Rotational levels of ¹²C³¹P up to J = 80

For the ²Σ⁺ state of ¹²C³¹P, with electron spin ignored, let ρ = r/(1.572 Å) > 0 be the scaled bond length and z = 1 − 1/ρ. At rotational quantum number J, in cm⁻¹,

H_J = 0.7887(−d²/dρ² + J(J + 1)/ρ²) + V, V = 484000z² − 444000z³ − 739000z⁴ + 40000z⁵ + 12000000z⁶.

The constant B = 0.7887 belongs to the reduced mass 8.6491 u. V was fitted to CCSD(T)/def2-TZVPP energies from 1.36 to 1.86 Å (rms error 5 cm⁻¹ about its unrounded minimum) and made to keep a single well outside that range; the rounded numbers define H_J.

Bound the lowest eigenvalue E(J) for J ≤ 80, and the rotational constant B₀ = 0.7887⟨1/ρ²⟩ of the J = 0 state. All claims are about this model, not about experiment.

Bounds, including the coefficients of linear ones, the range of B₀'s percentage change and any figure marked "at least", are rounded outwards (lower ones down, upper ones up). Gaps and percentages come from the printed numbers.

By Sturm's theorem V ≥ 374100z² for all z < 1. The right side is Kratzer's potential, 374100/ρ² − 748200/ρ + 374100. Its 1/ρ² term joins the centrifugal one, leaving a Coulomb problem at any J. With g = 374100/0.7887 = 474324.838 and n = ½ + √(g + (J + ½)²),

E(J) ≥ 374100·(1 − g/n²).

At J = 0, n = 689.212631 and E ≥ 542; at J = 80, n = 693.901102 and E ≥ 5573. The curve 374000z², also under V and with its own g = 474198.047, gives a lower bound β on the next level when n is raised by 1.

Trial functions ρ^p exp(−bρ) have rational moments. For J = 0 take p = 781.7 and b = 780, so that (1563.4 − k)⟨zᵏ⁺¹⟩ = (3.4 − 2k)⟨zᵏ⟩ + k⟨zᵏ⁻¹⟩ and ⟨z⟩ = 0.00217, ⟨z²⟩ = 0.000641990, ⟨z³⟩ = 2.539×10⁻⁶, ⟨z⁴⟩ = 1.23×10⁻⁶, ⟨z⁵⟩ = 2.88×10⁻⁹ and ⟨z⁶⟩ = 3.93×10⁻⁹. The kinetic energy is 0.7887·780²/1562.4 = 307.121 and ⟨V⟩ = 310.723 − 1.127 − 0.909 + 0.0001 + 0.047. The sum ε, rounded up below, is an upper bound, and with the variance σ² Temple's lower bound is ε − σ²/(β − ε).

J | Kratzer's bound | p | b | ε | σ² | β | Temple's bound
0 | 542 | 781.7 | 780 | 615.86 | 307 | 1624 | 615.55
20 | 873 | 782.2 | 780 | 945.67 | 308 | 1953 | 945.35
40 | 1829 | 779.8 | 776 | 1901.10 | 313 | 2904 | 1900.78
60 | 3401 | 776.35 | 770 | 3474.60 | 325 | 4470 | 3474.27
80 | 5573 | 773.9 | 764 | 5653.68 | 333 | 6633 | 5653.33

At J = 80 the gap between the bounds, relative to the rotational energy 5038, is 1.6% with Kratzer's curve (300 ms) and 0.0069% with Temple's (90 ms, given β). Mixing in the powers ρ^(p−2) to ρ^(p+2) gives [5653.57997, 5653.58009], or 2.4×10⁻⁶% (5 ms, given β, p and b), and with ρ^(p−4) to ρ^(p+4) the gap is 2.0×10⁻⁷% (7 ms). Those nine functions give 615.77039 ≤ E(0) ≤ 615.77040, 945.57747 ≤ E(20) ≤ 945.57748, 1901.00719 ≤ E(40) ≤ 1901.00720, 3474.50732 ≤ E(60) ≤ 3474.50733 and 5653.58007 ≤ E(80) ≤ 5653.58008.

H_J is linear in λ = J(J + 1), so E is a minimum of linear functions and concave in λ. It lies above the chord from λ = 0 to 6480, and below the line given by the J = 0 trial function, whose ⟨1/ρ²⟩ is 1560²/(1563.4·1562.4). For all 81 values of J at once,

615.77 + 0.777439λ ≤ E(J) ≤ 615.86 + 0.785776λ.

At J = 40 (λ = 1640) this reads 1890.76996 ≤ E ≤ 1904.53264. The chord loses 10 there, against 72 for Kratzer's curve.

B₀ is the slope at λ = 0, so it lies between the slopes of the chords on either side. The operator is just as well defined for the unphysical λ = ±¼. Thirteen functions give E ≥ 615.573946012 at λ = −¼, E ≤ 615.770395322 at 0 and E ≥ 615.966844469 at ¼, so 0.78579658 ≤ B₀ ≤ 0.78579724. Zero-point motion thus changes the rotational constant of ¹²C³¹P by −0.3682% to −0.3680%. Dunham's first-order estimate, with ω = 2√(0.7887·484000) and a₁ = −444000/484000 − 2, is B + 3B²(1 + a₁)/ω = 0.78580440, too high by at least 7.1×10⁻⁶.

Concavity also makes the rigid rotor E(0) + B₀λ an upper bound. Its certified excess, beside the usual centrifugal estimate (0.7887²/484000)λ², is:

J | excess | estimate
20 | [0.22747, 0.22778] | 0.226713
40 | [3.4695, 3.4707] | 3.4567
60 | [17.2785, 17.2810] | 17.2163
80 | [54.1521, 54.1565] | 53.967

At J = 80 the estimate is too low by at least 0.18.

Gaps and ratios use the printed bounds unless stated. Intermediate decimals and uncertified values are each rounded from full precision.